Freezing one spin at a time: a lower bound for 1,10-phenanthroline in the Hubbard model

The molecule is C₁₂H₈N₂, with the SMILES c1cnc2c(c1)ccc1cccnc12. Its 14 heavy atoms, numbered in that order, have one π orbital each, and the 16 bonds are 1–2–3–4–5–6, 7–8–…–14, 1–6, 4–14, 5–7 and 9–14. The Hamiltonian is H = −t Σ hᵢⱼ + Σ εᵢnᵢ + U Σ nᵢ↑nᵢ↓, where hᵢⱼ = Σσ (c†ᵢσ cⱼσ + h.c.) hops along a bond. Here t = 1 and U = 3, so energies are in units of t. The site energy εᵢ is −0.5 on nitrogens 3 and 13, and 0 elsewhere.

We bound E₀, the lowest energy of this finite lattice model with 14 π electrons, from below using only 14×14 matrices.

Bounds are rounded outwards (lower ones down, upper ones up), unless marked “about”. Gaps and percentages come from the printed numbers.

The Hückel levels are −2.504, −2.033, −1.618, −1.323, −1.263, −0.875, −0.659, 0.553, 0.618, 1.082, 1.278, 1.450, 1.904 and 2.391, so 14 free electrons close a shell below a gap of 1.212. Minimizing the one-body part and the interaction separately gives about −20.55. From above, the best determinant found, which breaks spin symmetry with |n↑ − n↓| up to 0.59, gives −10.419 and a matrix-product state of bond dimension 200 gives E₀ ≤ −12.046, a correlation energy of 1.627.

Every multiplet has a state with seven electrons of each spin. Write H = H↑ + H↓, where H↑ has the up spins' one-body terms and half of the interaction. The down electrons don't move in H↑ (a Falicov–Kimball model), so its minimum is found by freezing them on seven atoms, raising those by 1.5, and filling the lowest seven levels. H↓ has the same minimum. There are 3,432 patterns, in 1,716 symmetry classes, and all were bounded in interval arithmetic in 0.2 s. These are the lowest eight and the highest two. A bond is cut if just one of its ends holds a frozen electron.

frozen on | equivalent patterns | bonds cut | moving electrons there | energy ≥
{2, 4, 6, 7, 10, 12, 14} | 2 | 14 | 1.73 | −6.5791
{2, 4, 6, 7, 9, 10, 12} | 2 | 14 | 1.72 | −6.5608
{2, 4, 6, 7, 9, 11, 12} | 2 | 14 | 1.74 | −6.5289
{2, 4, 6, 7, 9, 11, 13} | 2 | 16 | 1.71 | −6.5182
{2, 4, 6, 7, 9, 11, 14} | 2 | 13 | 1.81 | −6.4386
{2, 4, 6, 7, 9, 12, 14} | 2 | 13 | 1.85 | −6.4293
{2, 4, 6, 8, 9, 10, 12} | 2 | 12 | 1.89 | −6.4106
{1, 2, 4, 8, 10, 12, 14} | 2 | 12 | 1.91 | −6.4010
{1, 2, 3, 5, 6, 7, 8} | 2 | 3 | 2.92 | −5.3777
{1, 2, 3, 4, 5, 6, 13} | 2 | 4 | 2.88 | −5.3540

With {2, 4, 6, 7, 10, 12, 14} frozen, the filled levels are −1.881, −1.518, −1.208, −0.851, −0.709, −0.538 and 0.126, and the next is 1.425. Before rounding, the filled levels add up to the table's first energy, so E₀ ≥ 2×(−6.5791) = −13.1582. That closes 87% of the distance from −20.55 to the upper bound and leaves 68% of the correlation energy.

Nothing yet makes the frozen and the moving electrons share one density, as the two spins do at Sᶻ = 0 in any multiplet. Adding Σ wᵢ(nᵢ↑ − nᵢ↓) to H↑ and subtracting it from H↓ leaves H unchanged, and keeps the halves mirror images. A moving electron now pays wᵢ and a frozen one −wᵢ. The table gives mean densities per spin and atom for the pattern above, each rounded on its own, and tuned values of w, with w₁ = 0.

equivalent atoms | frozen | moving | trial state | w
1, 11 | 0 | 0.75 | 0.50 | 0
2, 12 | 1 | 0.22 | 0.49 | 0.05
3, 13 | 0 | 0.81 | 0.54 | 0.35
4, 14 | 1 | 0.28 | 0.49 | 0.02
5, 9 | 0 | 0.70 | 0.50 | 0
6, 10 | 1 | 0.23 | 0.49 | −0.01
7, 8 | 1/2 | 0.51 | 0.50 | 0

lowest patterns now | bonds cut | filled levels' sum ≥ | Σw over the pattern | energy ≥
{2, 4, 6, 7, 9, 11, 13} | 16 | −6.0835 | 0.41 | −6.4935
{1, 3, 4, 7, 9, 11, 13} | 14 | −5.7704 | 0.72 | −6.4904
{3, 4, 6, 7, 9, 11, 13} | 14 | −5.7802 | 0.71 | −6.4902
{1, 3, 5, 7, 9, 11, 13} | 14 | −5.7892 | 0.7 | −6.4892
{2, 3, 6, 7, 9, 11, 13} | 13 | −5.7455 | 0.74 | −6.4855
{2, 3, 4, 7, 9, 11, 13} | 12 | −5.6678 | 0.77 | −6.4378

So E₀ ≥ 2×(−6.4935) = −12.9870, and the gap shrinks by 15%, to 58% of the correlation energy. For other U and electron numbers N the same steps give:

U | N | a lowest pattern at w = 0 | bonds cut | E₀ ≥ | with tuned w | E₀ ≤ (determinant)
−4 | 14 | {1, 3, 5, 7, 9, 11, 13} | 14 | −39.620 | −39.506 | −36.591
0.5 | 14 | {2, 4, 6, 7, 10, 12, 14} | 14 | −18.976 | −18.895 | −18.788
2 | 14 | {2, 4, 6, 7, 10, 12, 14} | 14 | −15.108 | −14.913 | −13.515
4 | 14 | {2, 4, 6, 7, 10, 12, 14} | 14 | −11.620 | −11.471 | −8.424
8 | 14 | {2, 4, 6, 7, 10, 12, 14} | 14 | −8.006 | −7.758 | −4.920
16 | 14 | {2, 4, 6, 7, 9, 10, 12} | 14 | −5.321 | −4.804 | −2.989
3 | 12 | {2, 4, 6, 7, 8, 10} | 11 | −14.558 | −13.963 | −11.675
3 | 16 | {1, 2, 4, 5, 6, 7, 9, 12} | 9 | −8.806 | −8.300 | −5.948